Moment hierarchy for the spin-1/2 XY model in a field on the square-kagome lattice, J = (1, −0.3), h = 0.6

Spins 1/2 with Pauli matrices X, Y, Z sit on the infinite square-kagome lattice (corner-sharing triangles around squares and octagons). Its 2D cell has six sites (A1, A2, B1 to B4), and B2(0,1) is B2 shifted by (0,1) cells. Each cell's twelve bonds form two symmetry classes:
class 1, J₁ = 1: A1–B1, A1–B2(0,1), A1–B3, A1–B4(0,1), A2–B1(−1,0), A2–B2(−1,0), A2–B3, A2–B4 (making a connected net)
class 2, J₂ = −0.3: B1–B2, B1–B3, B2–B4, B3–B4 (making squares)
H = Σ J (XᵢXⱼ + YᵢYⱼ) − h Σ Zᵢ counts each bond once, with h = 0.6. Bound the ground-state energy per site, e.

Bounds and proved ranges are rounded outwards (lower ends down, upper ends up). Gaps and percentages come from the printed numbers.

Let t₁, t₂ be the means of ⟨XX + YY⟩ over each class and m(A), m(B) those of ⟨Z⟩ over each letter's sites. Then e = (4/3)t₁ − 0.2 t₂ − 0.2 m(A) − 0.4 m(B). Averaged over spin rotations about z, a bond has ⟨XX⟩ = ⟨YY⟩ = t/2. Squares give a first bound. Products are symmetrized, so that anticommuting strings cancel, and a string outside H is bounded by ±1.
Call A1 site 0 and B1, B3, B2(0,1), B4(0,1) sites 1 to 4, with T₁ = X₀X₁+X₀X₂+X₀X₃+X₀X₄+Y₀Y₁+Y₀Y₂+Y₀Y₃+Y₀Y₄ and T₂ = Z₀. For V = 6.18 + T₁ − 0.83 T₂,
  0 ≤ V² = 38.1924 + 12.36 T₁ − 10.2588 T₂ + T₁² − 1.66 T₁T₂ + 0.6889 T₂².
On average T₁ = 4t₁, T₂ = m(A), T₁² ≤ 32 + 4t₂, T₁T₂ = 0 and T₂² = 1, so 49.44 t₁ + 4t₂ − 10.2588 m(A) ≥ −70.8813.
Call B1 site 0 and A1, A2(1,0), B2, B3 sites 1 to 4, with T₁ = X₀X₁+X₀X₂+Y₀Y₁+Y₀Y₂, T₂ = X₀X₃+X₀X₄+Y₀Y₃+Y₀Y₄ and T₃ = Z₀. For V = −2.89 − 0.53 T₁ + 0.35 T₂ + T₃,
  0 ≤ V² = 8.3521 + 3.0634 T₁ − 2.023 T₂ − 5.78 T₃ + 0.2809 T₁² − 0.371 T₁T₂ − 1.06 T₁T₃ + 0.1225 T₂² + 0.7 T₂T₃ + T₃².
On average T₁ = 2t₁, T₂ = 2t₂, T₃ = m(B), T₁² ≤ 12, T₁T₂ ≥ −4 + 2t₁, T₁T₃ = 0, T₂² ≤ 12, T₂T₃ = 0 and T₃² = 1, so 5.3848 t₁ − 4.046 t₂ − 5.78 m(B) ≥ −15.6769.
Multiplying by 0.01949 and 0.0687 and adding gives e ≥ −2.45848 + R, with the remainder R = −0.00019 t₁ + 0.0000002 t₂ − 0.00006 m(A) − 0.00292 m(B) (rounded away from zero). Since t₁ ≤ 2, t₂ ≥ −2, m(A) ≤ 1 and m(B) ≤ 1, R ≥ −0.00337. So e ≥ −2.4619.

Any state bounds e from above. These repeat a unit along the given cell vectors, perhaps with commuting or disjoint gates on top, so that interval arithmetic can evaluate them on the infinite lattice.
optimized unit | repeated by | e ≤
six unentangled spins | (1,0) (0,1) | −1.5943
six spins with 12 commuting gates exp(−iθSᶻSᶻ), one a bond, in local axes | (1,0) (0,1) | −1.7422
one 12-site cluster | (1,1) (1,−1) | −1.7184
one 13-site and one 11-site cluster joined by five 4-site gates | (2,−2) (1,1) | −1.7580

The matrix ⟨P†Q⟩ over any list of operators is positive semidefinite in every state. A ground state averaged over symmetries keeps its energy, so entries can be equated under translations and 8 point operations, and many vanish or coincide by spin symmetries and time reversal. Optimizing over the remaining entries, or moments, is a semidefinite program, whose dual certificate is verified in interval arithmetic. Lists are centred on A1 and B1, with 1 included, and reach is the sum of an operator's sites' distances from the centre, in bonds. For example, with A1, B1, B3, B2(0,1) as sites 0 to 3, the matrix's real part includes
P \ Q | X₀ | X₁ | X₂ | iZ₀Y₂ | iZ₀Y₃
X₀ | 1 | (1/2)t₁ | (1/2)t₁ | (1/2)t₁ | (1/2)t₁
X₁ | (1/2)t₁ | 1 | (1/2)t₂ | 0 | 0
X₂ | (1/2)t₁ | (1/2)t₂ | 1 | −⟨Z₀Z₂⟩ | 0
iZ₀Y₂ | (1/2)t₁ | 0 | −⟨Z₀Z₂⟩ | 1 | ⟨Y₂Y₃⟩
iZ₀Y₃ | (1/2)t₁ | 0 | 0 | ⟨Y₂Y₃⟩ | 1

rung | operators added (how many at each centre) | moments | e ≥ | relative gap to −1.7580 | uncertified t₁, t₂, m(A), m(B) | seconds
1 | X, Y, Z to reach 1 (15+15); H's own bond strings to reach 1 (8+8) | 24 | −2.0489 | 17% | −1.24, 1.16, 0.16, 0.32 | <0.1
2 | X, Y, Z to reach 2 (39+36); H's own bond strings to reach 4 (40+36) | 186 | −2.0489 | 17% | −1.24, 1.16, 0.16, 0.32 | <0.1
3 | other Pauli strings on bonds to reach 2 (42+42) | 312 | −1.8673 | 6.2% | −1.17, 1.05, 0.08, 0.22 | 0.2
4 | products of spins two steps apart to reach 2 (108+99) | 688 | −1.8357 | 4.4% | −1.15, 1.03, 0.09, 0.21 | 0.7
5 | three-spin products to reach 2 (162+162) | 934 | −1.8279 | 4.0% | −1.14, 1.01, 0.09, 0.22 | 2
6 | X, Y, Z to reach 5 (183+177); H's own bond strings to reach 5 (64+60); other Pauli strings on bonds to reach 4 (140+126); three-spin products to reach 3 (378+378) | 6659 | −1.7891 | 1.8% | −1.11, 0.98, 0.09, 0.22 | 100
Three-spin products live on connected triples.

Starting from rung 5's −1.8279, each group of operators is either dropped or extended by one shell, and the extensions' gains were used to choose rung 6:
operators | e ≥ if dropped | next reach (how many) | moments | e ≥ if extended
X, Y, Z | −1.8290 | 3 (69+72) | 1642 | −1.8096
H's own bond strings | −1.8293 | 5 (64+60) | 1491 | −1.8219
other Pauli strings on bonds | −1.8302 | 3 (98+98) | 1474 | −1.8220
products of spins two steps apart | −1.8520 | 3 (180+189) | 1734 | −1.8247
three-spin products | −1.8357 | 3 (378+378) | 1877 | −1.8202
Dropping products of spins two steps apart costs most, 0.0241 or 34% of that rung's gap. Of the extensions that were run, that of X, Y, Z gains most, 0.0183 or 26% of that rung's gap. Adding other Pauli strings on bonds gained 0.1816 at first, but only 0.0023 of that is lost by dropping them now.

Rung 6 raises the −2.4619 worked out above to −1.7891, with a separate certificate that isn't printed. So −1.7891 ≤ e ≤ −1.7580, which is 0.1637 to 0.1948 below the unentangled state's −1.5943. Diagonalizing 12 sites with periods (1,1) (1,−1) gives an uncertified −1.8265, which the lower bound rules out for the infinite lattice. Minimizing and maximizing a mean under rung 5 and e ≤ −1.7580 bounds it too.
symmetry-averaged mean | rung 6, uncertified | best trial state | proved range
t₁ | −1.115 | −1.095 | −1.175 to −1.017
t₂ | 0.975 | 0.961 | 0.713 to 1.197
m(A) | 0.092 | 0.097 | not run
m(B) | 0.224 | 0.218 | −0.072 to 0.492
XX on A1–B2 (2 steps) | −0.421 | not run | −0.539 to −0.266
XX on A1–A2 (2 steps) | 0.421 | not run | 0.282 to 0.545
XX on A1–B1(−1,0) (3 steps) | −0.407 | not run | −0.626 to −0.121
XX on A1–A1(0,1) (3 steps) | 0.393 | not run | not run
XX on A1–A1(1,0) (4 steps) | 0.378 | not run | not run

At other values of h, rung 5 and a state with commuting gates, its repeating unit and angles chosen afresh for each row, give these bounds, beside the rung's uncertified means:
h | e ≥ | e ≤ | relative gap | t₁ | t₂ | m(A) | m(B) | XX on A1–B2
0 | −1.7751 | −1.6912 | 5.0% | −1.17 | 1.07 | 0.00 | 0.00 | −0.46
0.2 | −1.7810 | −1.6969 | 5.0% | −1.17 | 1.07 | 0.03 | 0.07 | −0.45
0.4 | −1.7987 | −1.7139 | 4.9% | −1.16 | 1.05 | 0.06 | 0.15 | −0.45
0.8 | −1.8685 | −1.7818 | 4.9% | −1.12 | 0.97 | 0.12 | 0.29 | −0.43
1 | −1.9201 | −1.8326 | 4.8% | −1.09 | 0.92 | 0.15 | 0.35 | −0.42
1.4 | −2.0541 | −1.9682 | 4.4% | −1.01 | 0.82 | 0.23 | 0.46 | −0.39